How many s, p, d, f and g electrons does Ir¹¹⁺ have?

The iridium ion Ir¹¹⁺ has 66 electrons and a fixed nucleus, with H = Σᵢ(−½∇ᵢ² − 77/rᵢ) + W (continuum, nonrelativistic, atomic units), where W sums 1/rᵢⱼ over 2145 pairs. Let n count the electrons with orbital angular momentum l. Bound ⟨n⟩ in an exact ground state, of energy E.

Bounds are rounded outwards (lower ones down, upper ones up). The gap and percentages come from the printed numbers.

The Hartree–Fock determinant [Kr] 4d¹⁰ 4f¹⁴ 5s² 5p⁴ ³P gives E ≤ −16771. So for any number t, a lower bound L on H + tn gives, in the ground state, t⟨n⟩ ≥ L − E ≥ L + 16771. Smearing the 66 electrons to Gaussians of width s lowers their repulsion, and their difference from a screening charge (charges q shaped like exp(−r²/a²)) has a positive Coulomb energy. Dropping that square gives Onsager's inequality W ≥ Σᵢu(rᵢ) − D, with u(r) = maxₛ[Σq erf(r/√(a² + s²))/r − 1/(√(2π)s)] and D = ΣΣqq′/√(π(a² + a′²)). That leaves independent electrons, whose lowest levels we add up. At t = 0, (q, a) = (2.4, 0.022), (9, 0.072), (19.4, 0.19), (34.1, 0.49) gives D ≤ 6166.14 (the unrounded sum of self-energies near 104, 449, 790, 947 and cross terms near 324, 275, 188, 970, 699, 1420). At a few radii, with one term for each Gaussian and the smeared electron's self-energy last, adding the terms as rounded:

r | best s | u(r) | screened charge 77 − ru
0.01 | 0.013 | 101 + 138 + 115 + 78 − 31 = 401 | 73.0
0.03 | 0.019 | 68 + 129 + 114 + 78 − 21 = 368 | 66.0
0.1 | 0.039 | 24.0 + 82.4 + 103.6 + 77.2 − 10.2 = 277.0 | 49.3
0.3 | 0.091 | 8.0 + 30.0 + 61.8 + 68.8 − 4.4 = 164.2 | 27.7
1 | 0.33 | 2.40 + 9.00 + 19.40 + 33.53 − 1.21 = 63.12 | 13.9
3 | 1.3 | 0.80 + 3.00 + 6.46 + 11.34 − 0.31 = 21.29 | 13.1

Lower bounds on the filled levels of −½∇² − 77/r + u are 1s² −2578.44, 2s² −438.64, 2p⁶ −423.20, 3s² −109.13, 3p⁶ −101.59, 3d¹⁰ −87.10, 4s² −29.59, 4p⁶ −26.27, 4d¹⁰ −20.06, 4f¹⁴ −11.67, 5s² −10.67, 5p⁴ −9.50, so E ≥ −10912.28 − 6166.14 ≥ −17079. That gap, 308 or 1.8% of the upper bound's size, gets divided by t, so t can't be small, while a large t distorts the atom.

The term tn shifts every level of one l by t, so t > 0 bounds the count from below and t < 0 from above. Each time the screening is refitted and the levels are refilled. An l that the determinant leaves empty is only lowered. The table has the best t tried from a round series, and, if that gives information, a smaller and a larger one.

l | t | L | count
s | 150 | −16222 | ≥ 3.6
s | 300 | −15622 | ≥ 3.8
s | 700 | −14535 | ≥ 3.1
s | −15 | −17276 | ≤ 33.7
s | −30 | −17603 | ≤ 27.8
s | −70 | −18935 | ≤ 31.0
p | 50 | −16349 | ≥ 8.4
p | 100 | −15749 | ≥ 10.2
p | 200 | −15114 | ≥ 8.2
p | −15 | −17475 | ≤ 47.0
p | −30 | −18020 | ≤ 41.7
p | −70 | −19880 | ≤ 44.5
d | 50 | −16414 | ≥ 7.1
d | 100 | −15940 | ≥ 8.3
d | 200 | −15902 | ≥ 4.3
d | −20 | −17704 | ≤ 46.7
d | −50 | −18989 | ≤ 44.4
d | −100 | −21389 | ≤ 46.2
f | 3000 | −16975 | ≥ −0.1 (no information)
f | −15 | −17350 | ≤ 38.6
f | −30 | −17763 | ≤ 33.1
f | −70 | −19254 | ≤ 35.5
g | −15 | −17151 | ≤ 25.4
g | −30 | −17441 | ≤ 22.4
g | −70 | −18823 | ≤ 29.4

With the s levels lowered by 30, (q, a) = (4.1, 0.03), (17.2, 0.11), (28.9, 0.37), (13.1, 3.1) gives D ≤ 4968.61 and, per electron, the lower bounds 1s² −2633.32, 2s² −491.76, 2p⁶ −446.11, 3s² −162.41, 3p⁶ −124.85, 3d¹⁰ −110.34, 4s² −78.34, 5s² −52.63, 4p⁶ −44.99, 6s² −42.40, 4d¹⁰ −38.82, 7s² −37.35, 8s² −34.64, 9s² −33.12, 10s² −32.24, 11s² −31.70, 12s² −31.33, 13s² −31.08, 4f² −30.97, so H + tn ≥ −12633.88 − 4968.61 ≥ −17603. Compared with t = 0, the filling has 2 more in 6s, 2 more in 7s, 2 more in 8s, 2 more in 9s, 2 more in 10s, 2 more in 11s, 2 more in 12s and 2 more in 13s, with 12 fewer in 4f and 4 fewer in 5p. Hence the s count is ≤ (−17603 + 16771)/(−30) ≤ 27.8.

With the d levels raised by 100, (q, a) = (2.7, 0.023), (8.8, 0.073), (25.7, 0.24), (28.3, 0.74) gives D ≤ 5320.97 and, per electron, the lower bounds 1s² −2603.92, 2s² −463.44, 2p⁶ −448.50, 3s² −126.47, 3p⁶ −119.49, 4s² −39.29, 4p⁶ −36.02, 4f¹⁴ −21.70, 5s² −13.77, 5p⁶ −12.38, 5f¹⁴ −6.84, 3d⁴ −6.70, so H + tn ≥ −10618.48 − 5320.97 ≥ −15940. Compared with t = 0, the filling has 2 more in 5p and 14 more in 5f, with 6 fewer in 3d and 10 fewer in 4d. Hence the d count is ≥ (−15940 + 16771)/100 ≥ 8.3.

With the g levels lowered by 30, (q, a) = (4, 0.029), (17.1, 0.11), (23.7, 0.36), (19.9, 1) gives D ≤ 5222.69 and, per electron, the lower bounds 1s² −2600.88, 2s² −459.67, 2p⁶ −444.20, 3s² −128.85, 3p⁶ −121.39, 3d¹⁰ −107.18, 4s² −42.93, 4p⁶ −39.61, 5g¹⁸ −36.00, 4d¹⁰ −33.52, 6g² −33.46, so H + tn ≥ −12217.78 − 5222.69 ≥ −17441. Compared with t = 0, the filling has 18 more in 5g and 2 more in 6g, with 14 fewer in 4f, 2 fewer in 5s and 4 fewer in 5p. Hence the g count is ≤ (−17441 + 16771)/(−30) ≤ 22.4.

Taking the best rows, and that each count lies between 0 and 66:

l | determinant | certified
s | 2 + 2 + 2 + 2 + 2 | 3.8 to 27.8
p | 6 + 6 + 6 + 4 | 10.2 to 41.7
d | 10 + 10 | 8.3 to 44.4
f | 14 | 0.0 to 33.1
g | 0 | 0.0 to 22.4

The lower bounds account for 22.3 of the 66 electrons, or 34%. The table shows a positive mean count for s, p and d, and leaves that open for f and g.